Building the Kantorovich potential of three electrons on 11 sites of a triangular lattice

A finite lattice model has three electrons, at most two per site. Along two unit vectors at 60°, the sites are A (3,0), B (1,1), C (2,1), D (3,1), E (1,2), F (2,2), G (0,3), H (2,3), J (0,4), K (1,4), L (0,5):

     A
  B C D
   E F
  G   H
   J K
    L

The softened Coulomb pair energy 120/√(r² + 2) is rounded to w = 69, 54, 49, 40, 36, 32, 31, 26 at squared distances r² = 1, 3, 4, 7, 9, 12, 13, 19. A pair on one site has w = 85. The mean occupations are ρ = A 0.7, B 0.4, C 0.4, D 0.4, E 0.2, F 0.3, G 0.1, H 0.2, J 0.1, K 0.1, L 0.1. A plan is a mixture of configurations (lists of occupied sites) with these means, and V is the least mean repulsion of any plan. No quantum state with these occupations has less.

The pair energies are
   A  B  C  D  E  F  G  H  J  K  L
A 85 54 69 69 49 54 36 40 31 32 26
B    85 69 49 69 54 54 40 40 36 31
C       85 69 69 69 49 49 40 40 32
D          85 54 69 40 54 36 40 31
E             85 69 69 54 54 49 40
F                85 54 69 49 54 40
G                   85 49 69 54 49
H                      85 54 69 49
J                         85 69 69
K                            85 69
L                               85

Given any potential u on the sites, call a configuration's repulsion minus its sum of u its net energy. If c is the lowest of the 275 net energies, averaging gives V ≥ c + Σ u_i ρ_i. Start from the potential of ρ less the one unit of charge nearest the site (its own first), rounded: u = A 103, B 98, C 123, D 111, E 109, F 114, G 86, H 90, J 73, K 74, L 60. The lowest are CDG, CDJ, CDL, with c = 158 − 123 − 111 − 86 = −162, so V ≥ −162 + 308.2 = 146.2.

If every lowest configuration has at most k electrons in a set S, but ρ(S) > k, raising u on S by δ gains δ(ρ(S) − k), until a fuller configuration ties. Each step scans many sets for an S with a large gain. It lists the configurations that are lowest, then one that ties with them soonest and its present net energy.
1. S = ABCDEF has ρ = 2.4 but gets 2 from CDG, CDJ, CDL. AEF has 3 there, at 172 − 103 − 109 − 114 = −154, so δ = 8. Now u = (111, 106, 131, 119, 117, 122, 86, 90, 73, 74, 60), c = −178, V ≥ 149.4.
2. S = ADHK has ρ = 1.4 but gets 1 from AEF, CDG, CDJ, CDL. ACK has 2 there, at 141 − 111 − 131 − 74 = −175, so δ = 3. Now u = (114, 106, 131, 122, 117, 122, 86, 93, 73, 77, 60), c = −181, V ≥ 150.6.
3. S = B has ρ = 0.4 but gets none from ACK, ADE, AEF, AEH, CDG, CDJ, CDK, CDL. ABF has 1 there, at 162 − 114 − 106 − 122 = −180, so δ = 1. Now u = (114, 107, 131, 122, 117, 122, 86, 93, 73, 77, 60), c = −181, V ≥ 151.
4. S = ABCDH has ρ = 2.1 but gets at most 2 from ABF, ACK, ADE, AEF, AEH, BDK, CDG, CDJ, CDK, CDL. ABH has 3 there, at 134 − 114 − 107 − 93 = −180, so δ = 1. Now u = (115, 108, 132, 123, 117, 122, 86, 94, 73, 77, 60), c = −183, V ≥ 151.1.

The lowest configurations can now be mixed into ρ, and such a plan attains the bound:
probability | configuration | repulsion | sum of u
0.3 | ABF | 54 + 54 + 54 = 162 | 345
0.1 | ABH | 54 + 40 + 40 = 134 | 317
0.1 | ACK | 69 + 32 + 40 = 141 | 324
0.1 | ADE | 69 + 49 + 54 = 172 | 355
0.1 | AEH | 49 + 40 + 54 = 143 | 326
0.1 | CDG | 69 + 49 + 40 = 158 | 341
0.1 | CDJ | 69 + 40 + 36 = 145 | 328
0.1 | CDL | 69 + 32 + 31 = 132 | 315
Hence V = 0.3·162 + 0.1·134 + 0.1·141 + 0.1·172 + 0.1·143 + 0.1·158 + 0.1·145 + 0.1·132 = 151.1, which is 112.68 below the mean field, ½Σ_ij w_ij ρ_i ρ_j = 263.78. Relative to that 112.68, the gap was 4.3% initially, 1.5% after step 1, 0.44% after step 2 and 0.089% after step 3.

An error in the potential leaves the bound valid, at this price:
change | a lowest configuration | change in c | change in Σ u_i ρ_i | loss
u_A + 5 | ABF | −5 | 3.5 | 1.5
u_A − 5 | BDK | 0 | −3.5 | 3.5
u_C + 5 | ACH | −5 | 2 | 3
u_C − 5 | ABF | 0 | −2 | 2
u_F + 5 | ABF | −5 | 1.5 | 3.5
u_F − 5 | ABH | 0 | −1.5 | 1.5
u_H + 5 | ABH | −5 | 1 | 4
u_H − 5 | ABF | 0 | −1 | 1